Spin conditions in density-matrix bounds: sulfur dichloride (SCl₂) with S–Cl at 3.5 Å, (6e, 5o)

The model geometry is C2v, with these bond lengths in Å: each S–Cl 2.04. Angle: Cl1–S–Cl2 104°. From there S–Cl1 and S–Cl2 are set to 3.5 Å, the pieces moving rigidly. H is the Coulomb Hamiltonian of 6 electrons in the 5 natural orbitals of a CASSCF/def2-SVP solution, averaged equally over ³B₁ and ¹A₁, with 22 inner orbitals (10 a₁, 2 a₂, 3 b₁, 7 b₂) kept full. This finite model is defined by its integrals in double precision, and its lower bounds say nothing about the continuum.

Orbitals (C2v labels; main atomic weights):
1 (b₁): S 3pπ
2 (b₂): σ(S–Cl); S 3p 72%, Cl 3p 28%
3 (a₁): σ(S–Cl); S 3p 78%, Cl 3p 22%
4 (a₁): σ*(S–Cl); Cl 3p 78%, S 3p 22%
5 (b₂): σ*(S–Cl); Cl 3p 72%, S 3p 28%

The determinant Φ with occupations |12210⟩ and unpaired spins up lies at −1315.7705 hartree. E is H's lowest triplet eigenvalue, in millihartree (mEh) from there, and −E will be called the correlation energy. How much does each way of imposing the spin tighten the lower bound, and can the bounds order the triplet and the singlet of this H?

Energy bounds are rounded outwards (lower ones down, upper ones up). The gaps and percentages that follow come from the printed numbers, and are rounded up where marked ≤.

⟨H⟩ is linear in the one- and two-electron density matrices (the moments), so its minimum under conditions that every state obeys is a lower bound, here certified in interval arithmetic. The minimizing moments are called the optimum. With annihilators a, occupations n = a†a and their total N, ⟨B†B⟩ ≥ 0 for any linear combination B of monomials aa (D), a†a† (Q) or a†a (G). For aaa (T1) or a†aa (T2), the three-electron terms cancel in ⟨B†B + BB†⟩ ≥ 0. T2′ is ⟨B†B + CC†⟩ ≥ 0, where C is of type a†aa and B adds single annihilators to it.

Full CI (12 ³B₁ functions) gives a state Ψ with the leading weights |12210⟩ 0.324, |11211⟩ 0.204, |12102⟩ 0.181, |11121⟩ 0.138, |10212⟩ 0.047, |12120⟩ 0.038 and occupations 1.000, 1.503, 1.539, 1.025, 0.933. With such a weight, Φ may lie well above the Hartree–Fock determinant, which would make relative gaps look smaller. Another triplet lies only about 0.47 mEh higher, so an optimum may resemble a mixture of states more than Ψ. Ψ proves E ≤ −226.349 and is numerically exact, so a lower bound's gap to that is its own slack. The lowest singlet (¹A₁, led by |21111⟩ 0.270, |22200⟩ 0.190) is at most −226.782 and the lowest quintet (⁵A₂, led by |12111⟩ 0.836, |11112⟩ 0.164) is at most −222.8.

With only ⟨X(N − 6)⟩ = 0, for X = 1 or a†a, every spin is admitted, so the singlet caps the bound at −226.782. ⟨X(S_z − 1)⟩ = 0 admits every S ≥ 1. ⟨S²⟩ = 2 on spin-averaged moments admits mixtures, such as 2/3 singlet and 1/3 quintet (2/3×0 + 1/3×6 = 2). Those trial states give 2/3×(−226.782) + 1/3×(−222.8) ≈ −225.5, which is close to E. One can also fix ⟨S²⟩ together with any S_z of the triplet. In the top component, S_z = 1, which is Ψ's and has 4 ↑ and 2 ↓ electrons, ⟨S₋S₊⟩ = 2 − 1×2 = 0, so ⟨XS₊⟩ = 0 as well.

Lower bounds on E, with gaps over the correlation energy:
imposed | moments | DQG | DQG+T1 | DQG+T1+T2′ | seconds | ⟨S²⟩ at DQG
no spin | 70 | −232.59 (2.8%) | −229.11 (1.2%) | −228.023 (0.74%) | 0.06/0.1/0.2 | 0.78
S², averaged | 70 | −232.26 (2.6%) | −228.50 (0.95%) | −227.612 (0.56%) | 0.08/0.08/0.2 | 2.00
S_z = 1 alone | 153 | −227.099 (0.33%) | −226.361 (0.0053%) | −226.350 (≤ 0.00045%) | 0.1/0.2/0.7 | 2.53
S², S_z = 0 | 153 | −232.20 (2.6%) | −228.49 (0.95%) | −227.470 (0.50%) | 0.1/0.2/0.6 | 2.00
S², S_z = 1, S₊ | 153 | −226.896 (0.24%) | −226.356 (0.0031%) | −226.350 (≤ 0.00045%) | 0.1/0.2/0.8 | 2.00

The top component closes 91% of the averaged DQG gap. In a true triplet, the projection theorem gives that component's n↑, n↓ = n/2 ± 1/2 ⟨s·S⟩ for an orbital with occupation n and spin s. At the DQG optima (uncertified):
orbital | n↑, n↓ in Ψ | top component | averaged n | averaged ⟨s·S⟩ | implied n↑, n↓
1 | 0.895, 0.105 | 0.926, 0.115 | 1.472 | 0.653 | 1.063, 0.410
2 | 0.859, 0.644 | 0.881, 0.644 | 1.437 | 0.042 | 0.740, 0.698
3 | 0.941, 0.597 | 0.921, 0.562 | 1.421 | 0.258 | 0.840, 0.582
4 | 0.715, 0.309 | 0.667, 0.327 | 0.884 | 0.599 | 0.742, 0.143
5 | 0.589, 0.344 | 0.605, 0.352 | 0.785 | 0.448 | 0.617, 0.169
No triplet has n₁↑ = 1.063.

With S_z = 1 alone, the DQG optimum breaks ⟨XS₊⟩ = 0 for X = a†₁↓a₁↑.
term of XS₊ | Ψ | that optimum
n₁↓ − n₁↑n₁↓ | 0.105 | 0.108
a†₁↓a†₂↑a₂↓a₁↑ | 0.052 | 0.028
a†₁↓a†₃↑a₃↓a₁↑ | −0.017 | 0.019
a†₁↓a†₄↑a₄↓a₁↑ | −0.097 | 0.007
a†₁↓a†₅↑a₅↓a₁↑ | −0.043 | 0.031
sum | 0.000 | 0.193

Even in the top component, the DQG optimum violates T1, for example on orbitals 2, 3 [σ(S–Cl)] and 4, 5 [σ*(S–Cl)]. Take B₁ = a₅↓a₂↓a₂↑ and B₂ = a₅↓a₄↑a₃↓ (braces are anticommutators).
rounded mean of | Ψ | DQG
{B₁†, B₁} = n₂↑n₂↓n₅↓ + (1−n₂↑)(1−n₂↓)(1−n₅↓) = 1 − n₂↑ − n₂↓ − n₅↓ + n₂↑n₂↓ + n₂↑n₅↓ + n₂↓n₅↓ | 0.218 | 0.201
{B₂†, B₂} = n₃↓n₄↑n₅↓ + (1−n₃↓)(1−n₄↑)(1−n₅↓) | 0.051 | 0.004
{B₁†, B₂} = [n₅↓ + (1−n₅↓)]a†₂↑a†₂↓a₄↑a₃↓ = a†₂↑a†₂↓a₄↑a₃↓ | 0.093 | 0.079
In the last column the cross term's size exceeds the Cauchy–Schwarz limit √(0.201×0.004) = 0.028. For B = B₁ − 2B₂, ⟨B†B + BB†⟩ = 0.201 + 4×0.004 − 4×0.079 = −0.099, against 0.050 in Ψ. Alone, this 2×2 block gives E ≥ −226.873, closing 4.2% of the gap.

There too, the DQG optimum violates T2, for example on orbitals 2, 3 [σ(S–Cl)] and 5 [σ*(S–Cl)]. Take B₁ = a†₅↑a₃↓a₂↓, B₂ = a†₂↑a₅↓a₃↓ and B₃ = a†₅↑a₅↓a₃↓.
rounded mean of | Ψ | DQG
{B₁†, B₁} = n₂↓n₃↓(1−n₅↑) + (1−n₂↓)(1−n₃↓)n₅↑ = n₅↑ + n₂↓n₃↓ − n₂↓n₅↑ − n₃↓n₅↑ | 0.368 | 0.300
{B₂†, B₂} = (1−n₂↑)n₃↓n₅↓ + n₂↑(1−n₃↓)(1−n₅↓) | 0.099 | 0.121
{B₃†, B₃} = n₃↓(1−n₅↑)n₅↓ + (1−n₃↓)n₅↑(1−n₅↓) | 0.075 | 0.045
{B₁†, B₂} = [n₃↓ + (1−n₃↓)]a†₂↑a†₂↓a₅↓a₅↑ = a†₂↑a†₂↓a₅↓a₅↑ | −0.090 | −0.066
{B₁†, B₃} = −[n₃↓(1−n₅↑) − (1−n₃↓)n₅↑]a†₂↓a₅↓ = −(n₃↓ − n₅↑)a†₂↓a₅↓ | −0.075 | −0.089
{B₂†, B₃} = −[n₃↓n₅↓ − (1−n₃↓)(1−n₅↓)]a†₅↑a₂↑ = (1 − n₃↓ − n₅↓)a†₅↑a₂↑ | −0.034 | −0.037
For B = B₁ + B₂ + 2B₃, the last column gives ⟨B†B + BB†⟩ = 0.300 + 0.121 + 4×0.045 − 2×0.066 − 4×0.089 − 4×0.037 = −0.035, against 0.151 in Ψ. Alone, this 3×3 block gives E ≥ −226.894, closing 0.4% of the gap.

With averaged moments, the DQG optimum violates T1, for example on orbitals 2, 3 [σ(S–Cl)] and 4, 5 [σ*(S–Cl)]. Take B₁ = a₅↓a₃↑a₂↑ and B₂ = a₄↓a₄↑a₃↑.
rounded mean of | averaged Ψ | DQG
{B₁†, B₁} = n₂↑n₃↑n₅↓ + (1−n₂↑)(1−n₃↑)(1−n₅↓) = 1 − n₂↑ − n₃↑ − n₅↓ + n₂↑n₃↑ + n₂↑n₅↓ + n₃↑n₅↓ | 0.161 | 0.115
{B₂†, B₂} = n₃↑n₄↑n₄↓ + (1−n₃↑)(1−n₄↑)(1−n₄↓) | 0.194 | 0.006
{B₁†, B₂} = −[n₃↑ + (1−n₃↑)]a†₂↑a†₅↓a₄↓a₄↑ = −a†₂↑a†₅↓a₄↓a₄↑ | 0.096 | 0.079
In the last column the cross term's size exceeds the Cauchy–Schwarz limit √(0.115×0.006) = 0.026. For B = B₁ − 2B₂, ⟨B†B + BB†⟩ = 0.115 + 4×0.006 − 4×0.079 = −0.177, against 0.553 in the averaged Ψ.

The singlet is bounded with averaged moments and ⟨S²⟩ = 0. With the top component's bounds and the two trial energies, that encloses its height above the triplet.
conditions | singlet ≥ | at least | at most
DQG | −229.47 | −229.47 − (−226.349) = −3.121 | −226.782 − (−226.896) = 0.114
DQG+T1 | −227.360 | −227.360 − (−226.349) = −1.011 | −226.782 − (−226.356) = −0.426
DQG+T1+T2′ | −226.915 | −226.915 − (−226.349) = −0.566 | −226.782 − (−226.350) = −0.432
DQG+T1 proves that the singlet is the lower of the two in these orbitals, and the last rung pins the splitting to a width of 0.134, or 31% of the trial energies' difference.